Weighted clusters for the spin-1/2 Heisenberg model on the stacked square-hexagon-dodecagon lattice, J = (1, 1, 1, 1)

Spins 1/2 sit on the infinite stacked square-hexagon-dodecagon lattice (identical layers directly above each other). Its 3D cell has twelve sites (A1 to A12), and A10(−1,1,0) is A10 shifted by (−1,1,0) cells. Each cell's 30 bonds form four symmetry classes:
class 1, J₁ = 1: A1–A4, A2–A3, A5–A6, A7–A9, A8–A11, A10–A12 (in a layer, making dimers)
class 2, J₂ = 1: A1–A2, A3–A4, A5–A11, A6–A8, A7–A10, A9–A12 (in a layer, making dimers)
class 3, J₃ = 1: A1–A5, A2–A10(−1,1,0), A3–A8(0,1,0), A4–A9, A6–A7, A11–A12(−1,0,0) (in a layer, making dimers)
class 4, J₄ = 1: A1–A1(0,0,1), A2–A2(0,0,1), A3–A3(0,0,1), A4–A4(0,0,1), A5–A5(0,0,1), A6–A6(0,0,1), A7–A7(0,0,1), A8–A8(0,0,1), A9–A9(0,0,1), A10–A10(0,0,1), A11–A11(0,0,1), A12–A12(0,0,1) (between layers, making chains)
H = Σ J Sᵢ·Sⱼ counts each bond once, with ħ = 1. Bound the ground-state energy per site, e.

Bounds are rounded outwards (lower ones down, upper ones up), and a tiny safety margin can shift even round values. Gaps and percentages come from the printed numbers.

Let c₁, c₂, c₃, c₄ be the means of ⟨S·S⟩ over each class. Then e = 0.5 c₁ + 0.5 c₂ + 0.5 c₃ + c₄. Adding angular momenta shows c₁ + c₂ + c₃ + 2c₄ ≥ −7/4 on a five-arm star (A1, A2, A4, A5, A1(0,0,1), A1(0,0,−1)). Multiplying by 0.5 gives e ≥ −0.8750.

Any state bounds e from above. These repeat a unit along the given cell vectors, perhaps with commuting or disjoint gates on top, so that interval arithmetic can evaluate them on the infinite lattice.
optimized unit | repeated by | e ≤
24 unentangled spins | (1,0,0) (0,1,0) (0,0,2) | −0.625 + 10⁻⁶
24 spins with 60 commuting gates exp(−iθSᶻSᶻ), one a bond, in local axes | (1,0,0) (0,1,0) (0,0,2) | −0.7617
one 14-site and one 10-site cluster | (1,0,0) (0,1,0) (0,0,2) | −0.7187
one 14-site and one 10-site cluster joined by four 4-site and four 2-site gates | (1,0,0) (0,1,0) (0,0,2) | −0.7598

For Anderson's cluster bound, spread one cell's total couplings, 6 for c₁, 6 for c₂, 6 for c₃ and 12 for c₄, over the matching terms in a cluster, to make an operator W. Averaged over its symmetry copies, ⟨W⟩ = 12e in the ground state, so e ≥ λ/12 for its lowest eigenvalue λ. The weights can be tuned, and other terms added with weights that cancel over equivalent places, since neither changes that average. These are five of 38 clusters tried with tuned weights, each the best trade-off of bound and simplicity in its size range, except III, picked as a weaker contrast:
I, A1 with its five neighbours and two further sites: A1, A4, A5, A2, A1(0,0,1), A1(0,0,−1), A4(0,0,1), A4(0,0,−1)
II, a class-3 bond with its eight neighbours: A1, A5, A4, A6, A2, A11, A1(0,0,1), A1(0,0,−1), A5(0,0,1), A5(0,0,−1)
III, a square with eight of its twelve neighbours: A1, A4, A4(0,0,1), A1(0,0,1), A2, A3, A2(0,0,1), A3(0,0,1), A5, A9, A5(0,0,1), A9(0,0,1)
IV, A1 with its five neighbours and seven further sites: A1, A4, A5, A2, A3, A1(0,0,1), A1(0,0,−1), A4(0,0,1), A4(0,0,−1), A5(0,0,1), A5(0,0,−1), A2(0,0,1), A2(0,0,−1)
V, a square with its twelve neighbours: A1, A2, A3, A4, A5, A9, A8(0,1,0), A10(−1,1,0), A1(0,0,1), A1(0,0,−1), A2(0,0,1), A2(0,0,−1), A3(0,0,1), A3(0,0,−1), A4(0,0,1), A4(0,0,−1)

The table has certified lower bounds on e, with the number of free weights in brackets. The gap is from a row's best bound to the best trial state's energy, relative to that energy's magnitude, 0.7617.
cluster | sites | bonds by class | equal weights | tuned weights | added pair terms | added four-site terms | gap | seconds
I | 8 | 3+1+1+4 | −0.9845 | −0.8751 (2) | −0.8751 (4) | −0.8751 (12) | 15% | 0.3
II | 10 | 2+2+3+4 | −0.9351 | −0.8751 (1) | none free | none free | 15% | 0.4
III | 12 | 4+4+4+6 | −0.9986 | −0.9481 (3) | −0.9471 (4) | −0.9467 (28) | 24% | 1
IV | 13 | 4+4+3+8 | −0.9081 | −0.8614 (8) | −0.8437 (24) | not run | 11% | 2
V | 16 | 6+6+4+8 | −0.9049 | −0.8489 (2) | −0.8426 (3) | not run | 11% | 10
On V, tuned weights close 39% of the gap from −0.9049 and added pair terms 4.4%. The 10 sites of II beat the 12 of III by 0.0716.

Number the sites of V from 1 to 16. Each row's terms share its weight evenly.
for | terms | equal weight | mean in a ground state of that W | tuned weight
c₁ | 1–4, 2–3 | 2 | −0.216 | 5.7
c₁ | 9–15, 10–16, 11–13, 12–14 | 4 | −0.397 | 0.3
c₂ | 1–2, 3–4 | 2 | −0.216 | 5.7
c₂ | 9–11, 10–12, 13–15, 14–16 | 4 | −0.397 | 0.3
c₃ | 1–5, 2–8, 3–7, 4–6 | 6 | −0.484 | 6
c₄ | 1–9, 1–10, 2–11, 2–12, 3–13, 3–14, 4–15, 4–16 | 12 | −0.326 | 12
Equal weights let c₂ be −0.397 on 9–11 but −0.216 on the equivalent 1–2. Tuning gives these two terms the weights 0.075 and 2.9, and both means become −0.323 in a mixture of the tuned W's lowest states. For total Sᶻ = 0, 1, 2, 3, 4, W's lowest levels are −10.1860, −10.0758, −9.8463, −9.4733, −8.9007, and no other sector goes below the least of them. With these rounded weights, interval Cholesky factorization proves W ≥ −10.1860, so e ≥ −0.8489.

That optimum still tells apart operators that the lattice makes equivalent. Added terms equalize the set below.
added terms | mean beforehand | weight
S·S on 1–3, 2–4 | 0.199 | −2.7
S·S on 9–13, 10–14, 11–15, 12–16 | 0.232 | 2.7
The six earlier weights are now 5.37, 0.63, 5.37, 0.63, 6, 12. With this rounding, W ≥ −10.1138, so e ≥ −0.8429, a gain of 0.006. The table's −0.8426 comes from a separate certificate, with the weights tuned to seven decimals.

The best lower bound is the table's entry for V with added pair terms, whose certificate isn't printed. So −0.8426 ≤ e ≤ −0.7617, which is 0.1367 to 0.2176 below the unentangled state's −0.625. Quantum Monte Carlo on 3072 sites at temperature 1/40 gives an uncertified −0.7831 ± 0.0001, 74% of the way from the lower bound to the upper.
uncertified mean | optimum of cluster V | best trial state | difference × coefficient in e
c₁ | −0.3251 | −0.3047 | 0.0102
c₂ | −0.3251 | −0.3047 | 0.0102
c₃ | −0.3506 | −0.3047 | 0.0230
c₄ | −0.3422 | −0.3047 | 0.0375
The last column adds up to 0.0809, which is cluster V's gap.

Retuning cluster IV, without added terms, at other values of J₃ gives these bounds, beside its uncertified means:
J₃ | e ≥ | c₁ | c₂ | c₃ | c₄
0.25 | −0.7505 | −0.35 | −0.35 | −0.22 | −0.37
0.5 | −0.7813 | −0.35 | −0.35 | −0.27 | −0.36
0.75 | −0.8186 | −0.34 | −0.34 | −0.32 | −0.35
1.25 | −0.9091 | −0.33 | −0.33 | −0.40 | −0.33
1.5 | −0.9611 | −0.32 | −0.32 | −0.43 | −0.32
2 | −1.0760 | −0.29 | −0.29 | −0.49 | −0.30
Used as a trial state at another J₃, the original ground state has energy e + (0.5 c₃)(J₃ − 1), which can't be below that row's bound. Since e ≤ −0.7617, J₃ = 2 gives c₃ ≥ (−1.0760 + 0.7617)/0.5 ≥ −0.629 and J₃ = 0.25 gives c₃ ≤ (−0.7505 + 0.7617)/(−0.375) ≤ −0.029.